BeB⁸⁺ at a bond length of 4, lowest π state: bounding the mean inverse distance from the nucleus of charge 5 from both sides by a moment bootstrap

An electron moves around two fixed nuclei on the z axis: A, of charge 5, at z = −2, and B, of charge 4, at z = 2. The boron nucleus is A, not B. The electron's distances are a from A and b from B. E is the lowest level with angular momentum 1 about the z axis. In atomic units, without the constant Coulomb energy between A and B,
  H = −∇²/2 + V, with V = −5/a − 4/b.
Take it as known from a trial state that E ≤ −4.11764. The trial state's other means are not bounds, however. The task is to bound the mean inverse distance from the nucleus of charge 5 in the exact state, without a basis set.

Use the prolate spheroidal coordinates λ = (a + b)/4 and μ = (a − b)/4, and let p = λ² − μ², so that λ ≥ 1, −1 ≤ μ ≤ 1 and V = μ/(2p) − 9λ/(2p). The lowest state is unique and has no nodes beyond those that its symmetry forces, so it is χ times a function of λ and μ, where χ = x + iy. As ∇²χ = 0, ∇²(χf) = χΔf, where Δf = ∇²f + 2∇χ·∇f/χ. Then
  |∇λ|² = (λ² − 1)/(4p), |∇μ|² = (1 − μ²)/(4p), ∇λ·∇μ = 0, Δλ = λ/p, Δμ = −μ/p.
The quantity to bound is the mean of O = λ/(2p) − μ/(2p). In the trial state, which comes from a large variational calculation, this mean is about 1.250 (computed).

Let ψ be the lowest state, ⟨X⟩ the mean of X with weight |ψ|², and g = ∇ ln(ψ/χ). For any function f, ⟨f(H − E)⟩ = 0, which after integrating by parts reads
  ⟨f|g|²/2 + f(V − E) − Δf/4⟩ = 0.
For any vector field Y, integrating by parts gives
  ⟨Y·g + div Y/2⟩ = 0,
where div includes the weight |χ|², so that div(h∇v) = ∇h·∇v + hΔv. Here Y and ∇f must stay bounded near the charges, have no jumps, and grow at most like a power, so that no boundary term is left. The bootstrap keeps a few of these identities, forgets that they come from a wave function, and allows any probability distribution of the configuration and of g that satisfies them. The bound is the most extreme mean of any allowed distribution. An identity that this distribution already satisfies can't improve it alone. One that it violates may not either, if other distributions tie with it. To prove a bound, add the identities with multipliers, so that f and Y become sums. Completing the square in g gives
  ⟨f(V − E) − Δf/4 + div Y/2 − |Y|²/(2f)⟩ ≤ 0, provided that f ≥ 0.
As f ≥ 0, this stays true with E raised to −4.11764. Call the function in these brackets U. Then if O + U ≥ C everywhere, ⟨O⟩ ≥ C, and if O − U ≤ C everywhere, ⟨O⟩ ≤ C. “Proved” means that this was verified rigorously for all configurations by Bernstein subdivision. Proved bounds are rounded outwards. Limits are for ε → 0⁺, and a vanishing probability can still add to a mean that is large there. The distributions are rounded, so they meet even the kept identities only to within about 3% of their terms.

Each round scans a list of 26 simple identities for single additions, taking each f with its matching Y. It also looks for groups, by adding all the identities up to some degree and, if they gain, dropping the least useful in turn. It sets aside additions that gain too little, are numerically doubtful, or would bring more than 6 new identities or 14 in all. Of the rest it keeps the one with the largest estimate of ln(old gap/new gap)/(n + 1), even if another has a better bound. Here n is the number of identities added, and the gap is to the trial state's mean of O. Any other additions shown are picked afterwards, and only if their bounds are worse and don't nearly tie. The tests on the distributions also come afterwards, and play no part in the choice.

First the lower bound. Start with (1) and (2):
  (1) f = 1: ⟨|g|²⟩/2 + ⟨μ/p⟩/2 − 9⟨λ/p⟩/2 − E = 0.
  (2) Y = ∇λ: ⟨∇λ·g⟩ + ⟨λ/p⟩/2 = 0.
These alone give nothing beyond the range of O itself (computed).

Round 1. Some of the candidate identities:
  (3) f = μ: ⟨μ|g|²⟩/2 + ⟨μ/p⟩/4 − 9⟨λμ/p⟩/2 + ⟨μ²/p⟩/2 − E⟨μ⟩ = 0.
  (4) Y = μ∇λ: ⟨μ∇λ·g⟩ + ⟨λμ/p⟩/2 = 0.
  (5) Y = ∇μ: ⟨∇μ·g⟩ − ⟨μ/p⟩/2 = 0.
  (6) Y = μ∇μ: ⟨μ∇μ·g⟩ + ⟨1/p⟩/8 − 5⟨μ²/p⟩/8 = 0.
Adding identities to those kept so far would give (computed):
  (3) and (4): no gain (meaning under about 1% of what is left to gain)
  (5): ⟨O⟩ ≥ 0.42
  (6): ⟨O⟩ ≥ 0.91
Keep (6). With f = 1 and Y = 4.5∇λ − 4.3μ∇μ, ⟨O⟩ ≥ 0.9 is proved.
The allowed distribution with the smallest ⟨O⟩ is about this one (computed), which no wave function has:
  probability 0.8 at λ = 1.248, μ = −0.78 (0.94 from A), with g = −4.5∇λ − 3.35∇μ
  probability 0.2 at λ = 1.248, μ = 0.78 (0.94 from B), with g = −4.5∇λ + 3.35∇μ

Round 2. Some of the candidate identities, tested on this distribution with E = −4.11764:
  (7) f = λ: ⟨λ|g|²⟩/2 − ⟨λ/p⟩/4 − 9⟨λ²/p⟩/2 + ⟨λμ/p⟩/2 − E⟨λ⟩ = 0.
    Here the left side is 2.58 − 0.33 − 7.38 − 0.31 + 5.14 ≈ −0.30.
  (8) Y = λ∇λ: ⟨λ∇λ·g⟩ + 5⟨λ²/p⟩/8 − ⟨1/p⟩/8 = 0.
    Here the left side is −0.82 + 1.03 − 0.13 ≈ 0.08.
  (9) Y = μ³∇μ: ⟨μ³∇μ·g⟩ + 3⟨μ²/p⟩/8 − 7⟨μ⁴/p⟩/8 = 0.
    Here the left side is 0.164 + 0.240 − 0.341 ≈ 0.063.
  (4) as above.
    Here the left side is 0.309 − 0.308 ≈ 0.001.
  (3) as above.
    Here the left side is −0.97 − 0.12 + 2.77 + 0.32 − 1.93 ≈ 0.07.
Adding identities to those kept so far would give (computed):
  (7) and (8): ⟨O⟩ ≥ 0.92
  (9): ⟨O⟩ ≥ 1.01
  (4): no gain
  (3) and (4): no gain
Keep (9). With f = 1.05 and Y = 4.7∇λ + (2μ³ − 6μ)∇μ, ⟨O⟩ ≥ 1 is proved.
The allowed distribution with the smallest ⟨O⟩ is about this one (computed), which no wave function has:
  probability 0.88 at λ = 1.254, μ = −0.69 (1.1 from A), with g = −4.48∇λ − 3.32∇μ
  probability 0.12 at λ = 1.26, μ = −1 (on the axis, 0.52 from A), with g = −4.48∇λ − 3.81∇μ

Round 3. Some of the candidate identities, tested on this distribution with E = −4.11764:
  (3) as above.
    Here the left side is −1.50 − 0.19 + 4.28 + 0.29 − 2.99 ≈ −0.11.
  (4) as above.
    Here the left side is 0.490 − 0.476 ≈ 0.014.
  (7) as above.
    Here the left side is 2.55 − 0.32 − 7.14 − 0.48 + 5.17 ≈ −0.22.
  (8) as above.
    Here the left side is −0.815 + 0.991 − 0.126 ≈ 0.050.
  (10) Y = λ∇μ: ⟨λ∇μ·g⟩ − ⟨λμ/p⟩/2 = 0.
    Here the left side is −0.438 + 0.476 ≈ 0.038.
  (11) Y = μ²∇μ: ⟨μ²∇μ·g⟩ + ⟨μ/p⟩/4 − 3⟨μ³/p⟩/4 = 0.
    Here the left side is −0.166 − 0.190 + 0.351 ≈ −0.005.
  (5) as above.
    Here the left side is −0.349 + 0.379 ≈ 0.030.
Adding identities to those kept so far would give (computed):
  (3), (4), (7), (8), (10) and (11): ⟨O⟩ ≥ 1.224
  (3) and (4): no gain
  (11): no gain
  (5): ⟨O⟩ ≥ 1.015
Keep (3), (4), (7), (8), (10) and (11). Leaving one of them out would give, for example (computed):
  (3), (4), (7), (8) and (10) alone: ⟨O⟩ ≥ 1.052
  (3), (4), (7), (8) and (11) alone: ⟨O⟩ ≥ 1.019
With f = 1.225 + 1.6λ + 1.81μ and Y = (5.42 + 8.7λ + 9μ)∇λ + (8λ − 6.87μ − 16μ² − 5.97μ³)∇μ, ⟨O⟩ ≥ 1.223 is proved.
The allowed distribution with the smallest ⟨O⟩ is about this one (computed), which no wave function has:
  probability 0.489 at λ = 1.356, μ = −0.9 (0.91 from A), with g = −5.16∇λ − 4.77∇μ
  probability 0.41 at λ = 1.23, μ = −0.57 (1.3 from A), with g = −5.09∇λ − 4.47∇μ
  probability 0.098 at λ = 1, μ = −0.87 (between A and B, 0.26 from A), with g = −5.03∇λ − 4.64∇μ
  probability 0.003 at λ = 1.407, μ = 0.85 (1.1 from B), with g = −5.05∇λ + 1.96∇μ

Round 4. Some of the candidate identities, tested on this distribution with E = −4.11764:
  (5) as above.
    Here the left side is −0.481 + 0.487 ≈ 0.006.
  (12) f = λμ: ⟨λμ|g|²⟩/2 + ⟨λμ²/p⟩/2 − 9⟨λ²μ/p⟩/2 − E⟨λμ⟩ = 0.
    Here the left side is −2.96 + 0.48 + 6.44 − 3.98 ≈ −0.02.
  (13) Y = λμ∇λ: ⟨λμ∇λ·g⟩ + 5⟨λ²μ/p⟩/8 − ⟨μ/p⟩/8 = 0.
    Here the left side is 0.782 − 0.894 + 0.122 ≈ 0.010.
  (14) f = μ²: ⟨μ²|g|²⟩/2 − ⟨1/p⟩/8 + 5⟨μ²/p⟩/8 − 9⟨λμ²/p⟩/2 + ⟨μ³/p⟩/2 − E⟨μ²⟩ = 0.
    Here the left side is 1.86 − 0.15 + 0.50 − 4.35 − 0.34 + 2.49 ≈ 0.01.
  (15) Y = μ²∇λ: ⟨μ²∇λ·g⟩ + ⟨λμ²/p⟩/2 = 0.
    Here the left side is −0.492 + 0.484 ≈ −0.008.
  (16) Y = λμ²∇λ: ⟨λμ²∇λ·g⟩ + 5⟨λ²μ²/p⟩/8 − ⟨μ²/p⟩/8 = 0.
    Here the left side is −0.658 + 0.741 − 0.101 ≈ −0.018.
Adding identities to those kept so far would give (computed):
  (5): ⟨O⟩ ≥ 1.2254
  (12) and (13): ⟨O⟩ ≥ 1.2264
  (14) and (15): ⟨O⟩ ≥ 1.2272
  (16): ⟨O⟩ ≥ 1.2282
  (15): ⟨O⟩ ≥ 1.2263
Keep (16). With f = 1.077 + 1.63λ + 1.956μ and Y = (4.487 + 9.1λ + 9.5μ − 0.4λμ²)∇λ + (7.7λ − 6.1μ − 16μ² − 5.9μ³)∇μ, ⟨O⟩ ≥ 1.227 is proved.

Now the upper bound. Start with (1) and (2).
With f = 0.2 and Y = 4∇λ, ⟨O⟩ ≤ 9.2 is proved.

Round 1. Adding identities to those kept so far would give (computed):
  (10): ⟨O⟩ ≤ 5.0
  (6): ⟨O⟩ ≤ 1.7
  (4): no gain
Keep (6). With f = 0.74 and Y = 5∇λ − 5μ∇μ, ⟨O⟩ ≤ 1.71 is proved.
The allowed distribution with the largest ⟨O⟩ is about this one (computed), which no wave function has:
  probability 1 at λ = 1.156, μ = −0.86 (0.59 from A), with g = −6.76∇λ − 5.81∇μ

Round 2. Some of the candidate identities, tested on this distribution with E = −4.11764:
  (5) as above.
    Here the left side is −0.634 + 0.721 ≈ 0.087.
  (4) as above.
    Here the left side is 0.819 − 0.833 ≈ −0.014.
  (7) as above.
    Here the left side is 5.9 − 0.5 − 10.1 − 0.8 + 4.8 ≈ −0.7.
  (8) as above.
    Here the left side is −1.10 + 1.40 − 0.21 ≈ 0.09.
  (3) as above.
    Here the left side is −4.35 − 0.36 + 7.50 + 0.62 − 3.54 ≈ −0.13.
  (15) as above.
    Here the left side is −0.704 + 0.716 ≈ 0.012.
Adding identities to those kept so far would give (computed):
  (5): ⟨O⟩ ≤ 1.58
  (7) and (8): no gain
  (3), (4) and (5): ⟨O⟩ ≤ 1.33
  (15): no gain
Keep (3), (4) and (5). Leaving one of them out would give, for example (computed):
  (4) and (5) alone: ⟨O⟩ ≤ 1.58
  (3) and (4) alone: ⟨O⟩ ≤ 1.61
  (3) and (5) alone: ⟨O⟩ ≤ 1.58
With f = 1.33 − 1.3μ and Y = (7.57 − 7μ)∇λ + (5.8 − 7.48μ)∇μ, ⟨O⟩ ≤ 1.331 is proved.
The allowed distribution with the largest ⟨O⟩ is about this one (computed), which no wave function has:
  probability 0.694 at λ = 1.196, μ = −0.82 (0.75 from A), with g = −5.56∇λ − 4.98∇μ
  probability 0.26 at λ = 1.204, μ = −0.86 (0.69 from A), with g = −5.55∇λ − 5∇μ
  probability 0.042 at λ = 1, μ = 0.27 (between A and B, 1.5 from B), with g = −5.8∇λ − 3.86∇μ
  probability 0.004 at λ = 6, μ = 1 (on the axis, 10 from B), with g = −19∇λ + 56∇μ

Round 3. Some of the candidate identities, tested on this distribution with E = −4.11764:
  (10) as above.
    Here the left side is −0.631 + 0.632 ≈ 0.001.
  (7) as above.
    Here the left side is 5.22 − 0.40 − 8.50 − 0.63 + 4.98 ≈ 0.67.
  (8) as above.
    Here the left side is −1.04 + 1.18 − 0.17 ≈ −0.03.
  (13) as above.
    Here the left side is 0.660 − 0.946 + 0.132 ≈ −0.154.
  (17) f = λ²: ⟨λ²|g|²⟩/2 + ⟨1/p⟩/8 − 5⟨λ²/p⟩/8 − 9⟨λ³/p⟩/2 + ⟨λ²μ/p⟩/2 − E⟨λ²⟩ = 0.
    Here the left side is 11.4 + 0.2 − 1.2 − 10.2 − 0.8 + 6.4 ≈ 5.8.
  (18) Y = λ²∇λ: ⟨λ²∇λ·g⟩ + 3⟨λ³/p⟩/4 − ⟨λ/p⟩/4 = 0.
    Here the left side is −1.80 + 1.71 − 0.40 ≈ −0.49.
  (11) as above.
    Here the left side is −0.342 − 0.263 + 0.553 ≈ −0.052.
Adding identities to those kept so far would give (computed):
  (10): ⟨O⟩ ≤ 1.325
  (7) and (8): no gain
  (7), (13) and (17): ⟨O⟩ ≤ 1.276
  (17) and (18): no gain
  (11): no gain
Keep (7), (13) and (17). Leaving one of them out would give, for example (computed):
  (7) and (17) alone: ⟨O⟩ ≤ 1.296
  (7) and (13) alone: no gain
With f = 2.2757 − 0.25λ − 2.07μ + 0.08λ² and Y = (11.54 − 10μ − 0.8λμ)∇λ + (8.44 − 11.9μ)∇μ, ⟨O⟩ ≤ 1.277 is proved.
The allowed distribution with the largest ⟨O⟩ is about this one (computed), which no wave function has:
  probability 0.884 at λ = 1.22, μ = −0.74 (0.96 from A), with g = −5.43∇λ − 4.76∇μ
  probability 0.07 at λ = 1.8, μ = −1 (on the axis, 1.6 from A), with g = −5.53∇λ − 4.9∇μ
  probability 0.038 at λ = 1.06, μ = −1 (on the axis, 0.12 from A), with g = −5.37∇λ − 4.88∇μ
  probability 0.008 at λ = 1, μ = 0.7 (between A and B, 0.60 from B), with g = −6.06∇λ − 0.17∇μ

Round 4. Some of the candidate identities, tested on this distribution with E = −4.11764:
  (19) Y = λ²∇μ: ⟨λ²∇μ·g⟩ − ⟨λ²μ/p⟩/2 = 0.
    Here the left side is −0.753 + 0.735 ≈ −0.018.
  (8) as above.
    Here the left side is −0.99 + 1.16 − 0.16 ≈ 0.01.
  (10) as above.
    Here the left side is −0.617 + 0.610 ≈ −0.007.
  (15) as above.
    Here the left side is −0.489 + 0.509 ≈ 0.020.
  (14) as above.
    Here the left side is 1.99 − 0.16 + 0.54 − 4.58 − 0.36 + 2.45 ≈ −0.12.
Adding identities to those kept so far would give (computed):
  (19): ⟨O⟩ ≤ 1.2725
  (8): ⟨O⟩ ≤ 1.2703
  (10): ⟨O⟩ ≤ 1.2707
  (15): ⟨O⟩ ≤ 1.2734
  (10), (14) and (19): ⟨O⟩ ≤ 1.2647
Keep (10), (14) and (19). Leaving one of them out would give, for example (computed):
  (10) and (19) alone: ⟨O⟩ ≤ 1.2658
  (10) and (14) alone: ⟨O⟩ ≤ 1.2671
With f = 2.7958 − 0.354λ − 2.467μ + 0.1λ² + 0.01μ² and Y = (13.896 − 11.8μ − 0.86λμ)∇λ + (11.66 − 2.3λ − 14.27μ + 0.7λ²)∇μ, ⟨O⟩ ≤ 1.2653 is proved.

Together, 1.227 ≤ ⟨O⟩ ≤ 1.2653.